Two electrons in a prolate quantum dot

Two electrons in a trap with frequencies 1.5, 1.5 and 1 have the relative Hamiltonian H = p² + ¼[2.25(x² + y²) + z²] + λ/r on ℝ³, in oscillator units, with λ = 14. E₁ ≤ E₂ ≤ … are its triplet levels that are odd in z, with angular momentum 0 about that axis.

Bounds, including ρ, are rounded outwards (lower ones down, upper ones up). Gaps come from the printed numbers.

At λ = 0, the levels (i + ½) + 1.5(j + 1), with i odd and j = 0, 2, …, begin with 3 at (1, 0), 5 at (3, 0), 6 at (1, 2), 7 at (5, 0), 8 at (3, 2), 9 at (1, 4), 9 at (7, 0), 10 at (5, 2), 11 at (3, 4), 11 at (9, 0) and 12 at (1, 6). The tangent 14/r ≥ 21/3.18 − 7r²/3.18³ takes 0.8707 off each squared trap frequency, leaving modes 0.3596 and 1.1744. So E₁ ≥ 8.317 from 6.6038 + 1.5 × 0.3596 + 1 × 1.1744 and E₂ ≥ 9.036 from 6.6038 + 3.5 × 0.3596 + 1 × 1.1744.

Trial functions are rᵏ Y(l, m = 0) exp(−0.3r²), with θ the angle from the z axis and |l| ≤ k ≤ D. H sends rᵏ to [l(l + 1) − k(k + 1)]rᵏ⁻² + λrᵏ⁻¹ + (1.2k + 1.8)rᵏ + (0.2025 − 0.3125 cos²θ)rᵏ⁺², and between l = 1, 3 and 5, cos²θ has diagonal 3/5, 23/45, 59/117 and couplings √(12/175) and √(400/6237).

Levels rise with λ, and if Eₙ₊₁ ≥ ρ, a state with mean η < ρ and variance σ² proves Eₙ ≥ η − σ²/(ρ − η). So start from E₁₁ ≥ 12, and raise λ while the Ritz value of E₁₀ (D = 28) stays under that.
λ | Ritz values just below η | η − σ²/(ρ − η) | from here on
2.75 | 9.97, 10.09, 10.91, 11.87 | 11.9574 − (5.7×10⁻¹³)/(12 − 11.9574) | E₁₀ ≥ 11.957
2.75 | 9.01, 9.97, 10.09, 10.91 | 11.8662 − (5.7×10⁻¹³)/(11.957 − 11.8662) | E₉ ≥ 11.866
5.5 | 9.10, 9.97, 10.90, 11.10 | 11.7939 − (7.2×10⁻¹⁴)/(11.866 − 11.7939) | E₈ ≥ 11.793
7.25 | 8.96, 9.71, 10.56, 11.47 | 11.7062 − (2.6×10⁻¹⁴)/(11.793 − 11.7062) | E₇ ≥ 11.706
7.75 | 8.17, 9.15, 9.89, 10.73 | 11.6309 − (8.1×10⁻¹⁴)/(11.706 − 11.6309) | E₆ ≥ 11.63
10.25 | 7.58, 9.07, 10.02, 10.73 | 11.5385 − (3.6×10⁻¹⁶)/(11.63 − 11.5385) | E₅ ≥ 11.538
12.5 | 8.37, 9.85, 10.77 | 11.4534 − (5.6×10⁻¹⁵)/(11.538 − 11.4534) | E₄ ≥ 11.453

At λ = 14, take ρ = 11.453. On the lowest three Ritz vectors, each negative eigenvalue μ of H − ρ against (H − ρ)² gives one of Lehmann's lower bounds ρ + 1/μ, from E₃ down. E₁'s gap is relative to its Coulomb shift 5.87.
D | functions | E₃ | E₂ | E₁ | σ² for E₁ | gap | time
4 | 6 | [9.31, 11.74] | [8.36, 10.93] | ≤ 8.962 | 0.34 | – | 9 ms
6 | 12 | [10.25, 11.32] | [8.89, 10.44] | [8.54, 8.88] | 0.039 | 5.8% | 10 ms
8 | 20 | [11.03, 11.26] | [10.302, 10.352] | [8.8713, 8.8725] | 0.0026 | 0.020% | 20 ms
12 | 42 | [11.24787, 11.24871] | [10.34316, 10.34336] | [8.8720905, 8.8720924] | 4.6×10⁻⁶ | 3.2×10⁻⁵% | 30 ms
16 | 72 | [11.2486929, 11.2486943] | [10.34333025, 10.34333054] | [8.872091996, 8.872091999] | 4.1×10⁻⁹ | 5.1×10⁻⁸% | 40 ms
For E₁ alone, ρ = 9.036 would have served too. E₁'s trial state has weights 0.7708, 0.2096, 0.0186, 0.0010 in l = 1, 3, 5, 7, and under 0.0001 in each other l.